Testing the harmonic approximation for a quadratic-plus-quartic potential in three dimensions

(a) A particle in three dimensions has H = −∇² + V with V = 9r⁴ + 9r² (ħ²/2m = 1). E₀ is its lowest energy. Let C be the estimate of E₀ from the harmonic approximation at the minimum of V. Prove or refute the claim E₀ ≥ C.
(b) E₀ is its lowest energy with angular momentum ℓ = 1. The rest is as in (a).
(c) E₀ is its lowest energy with angular momentum ℓ = 3. The rest is as in (a).

Bounds are rounded outwards (lower ones down, upper ones up). Gaps and percentages come from the rounded numbers as printed.

(a) The ground state has no node, so work among radial states. Here ∇²ψ = ψ″ + 2ψ′/r, with weight r².

V is least at r = 0, where V ≈ 9r², a 3-dimensional oscillator. So C = 3·3 = 9.

For real W(r), integrating ‖ψ′ + Wψ‖² by parts gives H = A†A + U, with A = d/dr + W and U = V + div W − W², where div W = W′ + 2W/r (it is enough to treat ψ that vanish near r = 0). As A†A ≥ 0, E₀ ≥ inf U, and a number lies under U if the difference can be written with no negative term. With W = ar, U = 9r⁴ + (9 − a²)r² + 3a, and inf U is largest near a = 3.98. For W = 4r,
  div W = 12 and W² = 16r²
  U = 9r⁴ − 7r² + 12
  U − 85/8 = 9r⁴ − 7r² + 11/8 = 9(r² − 7/18)² + 1/72 ≥ 0
so E₀ ≥ 85/8 = 10.625. That exceeds C, so the claim is true here.

Upper bound. The mean energy of any trial state is at least E₀. The state ψ = e^(−ar²/2) has ⟨rⁿ⁺²⟩/⟨rⁿ⟩ = (n + 3)/(2a), and kinetic energy 3a/2. So ⟨H⟩ = 3a/2 + 135/(4a²) + 27/(2a), which has a minimum near a = 4.39, and a = 9/2 gives E₀ ≤ 27/4 + 5/3 + 3 = 137/12 < 11.4167.

A more flexible state does better. Take ψ = (1 + 4r²/3)φ with φ = e^(−3r²), so that ψ′/φ = −8r³ − 10r/3. Averaging over the normalized φ², ⟨rⁿ⁺²⟩/⟨rⁿ⟩ = (n + 3)/12, so ⟨r²⟩ = 1/4, ⟨r⁴⟩ = 5/48, ⟨r⁶⟩ = 35/576 and ⟨r⁸⟩ = 35/768. Then
  norm = ⟨16r⁴/9 + 8r²/3 + 1⟩ = 5/27 + 2/3 + 1 = 50/27
  kinetic = ⟨64r⁶ + 160r⁴/3 + 100r²/9⟩ = 35/9 + 50/9 + 25/9 = 110/9
  potential = ⟨16r⁸ + 40r⁶ + 33r⁴ + 9r²⟩ = 35/48 + 175/72 + 55/16 + 9/4 = 637/72
and E₀ ≤ (110/9 + 637/72)/(50/27) = 4551/400 = 11.3775.

So 10.6250 ≤ E₀ ≤ 11.3775, a gap of 6.6% of the zero-point energy. Numerically (uncertified) E₀ ≈ 11.37304. On the same scale the lower bound misses it by 6.6%, and the upper bounds 11.4167 and 11.3775 by 0.38% and 0.039%. C = 9 lies below the numerical E₀ by 21% of that scale.

(b) Writing ψ = rYf(r), with Y a spherical harmonic, makes f a radial function in 5 dimensions, with ∇²f = f″ + 4f′/r and weight r⁴.

V is least at r = 0, where V ≈ 9r², a 5-dimensional oscillator. So C = 5·3 = 15.

For real W(r), integrating ‖f′ + Wf‖² by parts gives H = A†A + U, with A = d/dr + W and U = V + div W − W², where div W = W′ + 4W/r (it is enough to treat f that vanish near r = 0). With W = ar, U = 9r⁴ + (9 − a²)r² + 5a, and inf U is largest near a = 4.39. For W = 4r,
  div W = 20 and W² = 16r²
  U = 9r⁴ − 7r² + 20
  U − 149/8 = 9r⁴ − 7r² + 11/8 = 9(r² − 7/18)² + 1/72 ≥ 0
so E₀ ≥ 149/8 = 18.625. That exceeds C, so the claim is true here.

Upper bound. The state f = e^(−ar²/2) has ⟨rⁿ⁺²⟩/⟨rⁿ⟩ = (n + 5)/(2a), and kinetic energy 5a/2. So ⟨H⟩ = 5a/2 + 315/(4a²) + 45/(2a), which has a minimum near a = 4.73, and a = 14/3 gives E₀ ≤ 35/3 + 405/112 + 135/28 = 965/48 < 20.105.

A more flexible state does better. Take f = (1 + r²)φ with φ = e^(−3r²), so that f′/φ = −6r³ − 4r. Averaging over the normalized φ², ⟨rⁿ⁺²⟩/⟨rⁿ⟩ = (n + 5)/12, so ⟨r²⟩ = 5/12, ⟨r⁴⟩ = 35/144, ⟨r⁶⟩ = 35/192 and ⟨r⁸⟩ = 385/2304. Then
  norm = ⟨r⁴ + 2r² + 1⟩ = 35/144 + 5/6 + 1 = 299/144
  kinetic = ⟨36r⁶ + 48r⁴ + 16r²⟩ = 105/16 + 35/3 + 20/3 = 1195/48
  potential = ⟨9r⁸ + 27r⁶ + 27r⁴ + 9r²⟩ = 385/256 + 315/64 + 105/16 + 15/4 = 4285/256
and E₀ ≤ (1195/48 + 4285/256)/(299/144) = 95925/4784 < 20.052.

So 18.625 ≤ E₀ ≤ 20.052, a gap of 7.1% of the height above the bottom of the well. Numerically (uncertified) E₀ ≈ 20.0397. On the same scale the lower bound misses it by 7.1%, and the upper bounds 20.105 and 20.052 by 0.33% and 0.061%. C = 15 lies below the numerical E₀ by 25% of that scale.

(c) Writing ψ = r³Yf(r), with Y a spherical harmonic, makes f a radial function in 9 dimensions, with ∇²f = f″ + 8f′/r and weight r⁸.

V is least at r = 0, where V ≈ 9r², a 9-dimensional oscillator. So C = 9·3 = 27.

For real W(r), integrating ‖f′ + Wf‖² by parts gives H = A†A + U, with A = d/dr + W and U = V + div W − W², where div W = W′ + 8W/r (it is enough to treat f that vanish near r = 0). With W = ar, U = 9r⁴ + (9 − a²)r² + 9a, and inf U is largest near a = 5.02. For W = 5r,
  div W = 45 and W² = 25r²
  U = 9r⁴ − 16r² + 45
  U − 341/9 = 9r⁴ − 16r² + 64/9 = 9(r² − 8/9)² ≥ 0
so E₀ ≥ 341/9 > 37.888. That exceeds C, so the claim is true here.

Upper bound. The state f = e^(−ar²/2) has ⟨rⁿ⁺²⟩/⟨rⁿ⟩ = (n + 9)/(2a), and kinetic energy 9a/2. So ⟨H⟩ = 9a/2 + 891/(4a²) + 81/(2a), which has a minimum near a = 5.27, and a = 16/3 gives E₀ ≤ 24 + 8019/1024 + 243/32 = 40371/1024 < 39.425.

A more flexible state does better. Take f = (1 + 5r²/3)φ with φ = e^(−13r²/4), so that f′/φ = −65r³/6 − 19r/6. Averaging over the normalized φ², ⟨rⁿ⁺²⟩/⟨rⁿ⟩ = (n + 9)/13, so ⟨r²⟩ = 9/13, ⟨r⁴⟩ = 99/169, ⟨r⁶⟩ = 99/169 and ⟨r⁸⟩ = 1485/2197. Then
  norm = ⟨25r⁴/9 + 10r²/3 + 1⟩ = 275/169 + 30/13 + 1 = 834/169
  kinetic = ⟨4225r⁶/36 + 1235r⁴/18 + 361r²/36⟩ = 275/4 + 1045/26 + 361/52 = 3013/26
  potential = ⟨25r⁸ + 55r⁶ + 39r⁴ + 9r²⟩ = 37125/2197 + 5445/169 + 297/13 + 81/13 = 171792/2197
and E₀ ≤ (3013/26 + 171792/2197)/(834/169) < 39.328.

So 37.888 ≤ E₀ ≤ 39.328, a gap of 3.7% of the height above the bottom of the well. Numerically (uncertified) E₀ ≈ 39.3184. On the same scale the lower bound misses it by 3.6%, and the upper bounds 39.425 and 39.328 by 0.27% and 0.024%. C = 27 lies below the numerical E₀ by 31% of that scale.